A moment hierarchy for Fe₈ as a closed ladder of 4 rungs with crossed diagonals

All 8 sites are Fe³⁺ (s = 5/2). H = Σ J Sᵢ·Sⱼ over 20 bonds (model values, cm⁻¹):
J = 60 on 1–2, 1–4, 2–3, 3–4, 5–6, 5–8, 6–7, 7–8
J = 10 on 1–5, 1–6, 1–8, 2–5, 2–6, 2–7, 3–6, 3–7, 3–8, 4–5, 4–7, 4–8
It has 1,679,616 states and 16 site symmetries. Enclose its ground-state energy E₀.

Bounds are rounded outwards (lower ones down, upper ones up). Gaps and percentages come from the printed bounds.

Luttinger–Tisza. The matrix J has det(x − J) = (x + 130)(x + 110)(x + 10)²(x − 10)²(x − 90)(x − 150). Its lowest eigenvalue is −130, so J + μ ⪰ 0 for μ = 130. Then H + ½Σ μSᵢ² is a sum of squares, and E₀ ≥ −½Σ μ s(s+1) = −½(8×130×8.75) ≥ −4550.0. With s² instead, unentangled states have ⟨H⟩ ≥ −3250.0.

Or split H into solvable pieces and their symmetry images, and add up the minima. S(A) sums the spins on the sites A:
  5 S(1,3,5,7)·S(2,4,6,8) ≥ −5×10×(10 + 1) = −550
  2.5 S(1,2,5,6)² ≥ 0; likewise S(1,4,5,8)², S(2,3,6,7)² and S(3,4,7,8)²
  50 S(1,3)·S(2,4) ≥ −50×5×(5 + 1) = −1500; likewise S(5,7)·S(6,8)
Pairs in several pieces get their full J: 50 + 2×5 = 60 on 1–2; 2×5 = 10 on 1–5, 1–6 (and pairs equivalent by symmetry). Subtract the squares' s(s+1) terms, 40×8.75 = 350. So E₀ ≥ −550 − 2×1500 − 350 = −3900. Luttinger–Tisza's optimum would make 50 S(1,3)·S(2,4) ≈ −1750, below its minimum.

From above, couple spins of sizes a and b to c (a ⊗ b → c), step by step. In a coupled state Sᵢ acts as gᵢS(A) (projection theorem), with g = 1 at first. Joining A to B adds the energy K times the product S(A)·S(B), where K = Σ J gᵢgⱼ over the bonds between them:
  Align S(1,3,5,7) to 10: g = 1/4, inner bonds 2×10×6.25 = 125.
  Align S(2,4,6,8) to 10: g = 1/4, inner bonds 2×10×6.25 = 125.
  S(1,3,5,7) with S(2,4,6,8), 10 ⊗ 10 → 0: product (0 − 110 − 110)/2 = −110, K = 8×60×(1/4)×(1/4) + 8×10×(1/4)×(1/4) = 35, energy −3850.
So E₀ ≤ 2×125 − 3850 = −3600, with S = 0.

Matrix-product states of spin 0 keeping 10 and 30 multiplets (0.3 s) certify E₀ ≤ −3748.81 and −3748.81. From below, minimize ⟨H⟩ over moments that obey ⟨O†O⟩ ≥ 0 for O in a growing span of operators, and two commutator conditions that any ground state meets. Quadratics are Sᵢ·Sⱼ, Sᵢ×Sⱼ and the symmetric traceless tensors SᵢᵃSⱼᵇ (also with i = j). Gaps are relative to the best trial energy, −3748.81:
  the identity and the 8 spins, which is Luttinger–Tisza with the best μ (5 moments, <0.1 s): E₀ ≥ −4550.0, gap 21%
  + quadratics on the 20 bonds (47 moments, <0.1 s): E₀ ≥ −3756.4, gap 0.20%
  + quadratics on all 28 pairs (49 moments, <0.1 s): E₀ ≥ −3754.3, gap 0.15%
  + ⟨[H, Sᵢ·Sⱼ×Sₖ]⟩ = 0 (49 moments, <0.1 s): no gain at this precision
  + ⟨[O†, [H, O]]⟩ ≥ 0 (49 moments, 0.2 s): E₀ ≥ −3752.3, gap 0.093%
  + Sᵢ(Sⱼ·Sₖ) and Sᵢ·Sⱼ×Sₖ on connected sites (329 moments, 0.8 s): E₀ ≥ −3749.02, gap 0.0056%
So −468.628 ≤ E₀/8 ≤ −468.601. Entanglement gains at least −3250 + 3748.81 = 498.81 cm⁻¹, and the enclosure's width, 0.21, is 0.042% of that.

The quadratics gain 795.7 in reaching −3754.3. That bound falls to −3805.2 (6% of the gain lost) without Sᵢ·Sⱼ, falls to −4305.3 (69% of the gain lost) without Sᵢ×Sⱼ and barely changes without the tensors.

Uncertified mean ⟨Sᵢ·Sⱼ⟩ in the last relaxation (trial state in brackets):
  distance 1: −7.36 (−7.36) on 8 pairs like 1–2, 5.10 (5.11) on 4 pairs like 1–5, −5.24 (−5.25) on 8 pairs like 1–6
  distance 2: 6.25 (6.25) on 4 pairs like 1–3, 5.11 (5.11) on 4 pairs like 1–7
The pieces' gap of 4.0% arises as the trial state's unrounded correlations give 5 S(1,3,5,7)·S(2,4,6,8) ≈ −505 against −550, 2.5 S(1,2,5,6)² ≈ 12 against 0 and 50 S(1,3)·S(2,4) ≈ −1472 against −1500.

With ⟨H⟩ at most the trial energy, quadratics and commutators certify that in any ground state ⟨Sᵢ·Sⱼ⟩, averaged over the 4 pairs like 1–5, is in [4.92, 5.2], out of [−8.75, 6.25]. Likewise S(S+1) ≤ 0.3, so the total spin is 0.